A one-dimensional cluster ABC with contact forces

The real line holds one particle A of mass 2, one particle B of mass 2 and one particle C of mass 3. H = Σpᵢ²/2mᵢ + Σgᵢⱼδ(xᵢ − xⱼ) over three pairs (ħ = 1), where g(AB) = −2, g(AC) = 1 and g(BC) = −4. Is ABC stable, and where is the bottom E of its spectrum?

Decimal bounds, including those on the margin of stability, are rounded outwards (lower ones down, upper ones up). Percentages come from the printed bounds.

A pair of reduced mass μ has the cusp exp(−κ|x|), with κ = −μg: κ(AB) = 2 × 1 = 2, κ(AC) = −1 × 6/5 = −6/5 and κ(BC) = 4 × 6/5 = 24/5. So AB is bound at −½ × 2 × 2 = −2 and BC is bound at −½ × 24/5 × 4 = −48/5.

Hall–Post: the internal kinetic energy is the sum of the pairs' relative ones with weights (mᵢ + mⱼ)/7, and each weight divides that pair's energy. Dropping the AC repulsion leaves E ≥ −2/(4/7) − (48/5)/(5/7) = −847/50 = −16.9400.

Barta: E is at least the least Hψ/ψ of any positive ψ. The product ψ of the three cusps cancels every δ, and decays in each gap at the rate a = Σκ of the pairs spanning it. With vᵢ = −∂ᵢ ln ψ/mᵢ, the three orderings up to reflection have
ordering | a | v | Hψ/ψ = −Σ½mv² | probability
ABC | 4/5, 18/5 | −2/5, −7/5, 6/5 | −4/25 − 49/25 − 54/25 = −107/25 | 17/28
ACB | 4/5, 34/5 | −2/5, −2, 17/5 | −4/25 − 6 − 289/25 = −443/25 | 9/28
BAC | 34/5, 18/5 | −17/5, 8/5, 6/5 | −289/25 − 64/25 − 54/25 = −407/25 | 1/14
The least value, in ACB, proves E ≥ −443/25 = −17.7200. The probabilities go as 1/Πa, and averaging gives E ≤ −331/35 ≤ −9.4571.

The v need not be a gradient. Squaring ∂ᵢ + mᵢvᵢ proves E ≥ −max Σ½mv² whenever the separation speeds of two neighbours, before and after their exchange, add up to at least −2g: 4 for AB, −2 for AC and 8 for BC. The optimum rounds to this, with v reversed and negated in mirror images.
ordering | v | Σ½mv²
ABC | −1.33, −1.73, 2.04 | 11.0042
ACB | −0.47, −1.51, 2.72 | 11.03945
BAC | −2.73, 1.67, 0.71 | 10.99795
In ACB, for instance, AC has −1.04 − 0.96 = −2 with CAB and CB has 4.23 + 3.77 = 8 with ABC. Hence E ≥ −11.03945.

For an upper bound, let the rate in a gap depend freely on the two groups that it separates: a = 1.5 for A–BC, 6 for B–AC and 4.9 for C–AB.
ordering | probability, rounded to sum to 1 | v | Σ½mv² | contacts Σga
ABC | 0.4839 | −0.75, −1.7, 49/30 | 7.454 | −3 − 19.6 = −22.6
ACB | 0.3951 | −0.75, −1.5, 3 | 12.94 | 1.5 − 24 = −22.5
BAC | 0.1210 | −3, 0.55, 49/30 | 13.30 | −12 + 4.9 = −7.1
The unrounded entries give E ≤ −10.3568, and sums of 3, 8 and 24 such functions give −10.4565, −10.5452 and −10.5544 (0.65 s).

Against E ≤ −10.5544, relative gaps are 61% for Hall–Post, 68% for Barta and 4.4% for the unrounded v, whose bound is −11.0182 (9 ms). Dropping the AC repulsion lowers that to −12.230. Uncertified, the optimum's multipliers (and the trial state) give probability 0.383 (0.454) to ABC, 0.431 (0.413) to ACB and 0.186 (0.133) to BAC, while ⟨δ⟩ is 2.04 (1.61) for AB, 0.80 (1.09) for AC and 4.69 (4.75) for BC.

Thresholds are −48/5 for A + BC, −2 for C + AB and 0 for B + AC. So ABC is stable, by at least 0.9544 and at most 1.4182, against A + BC.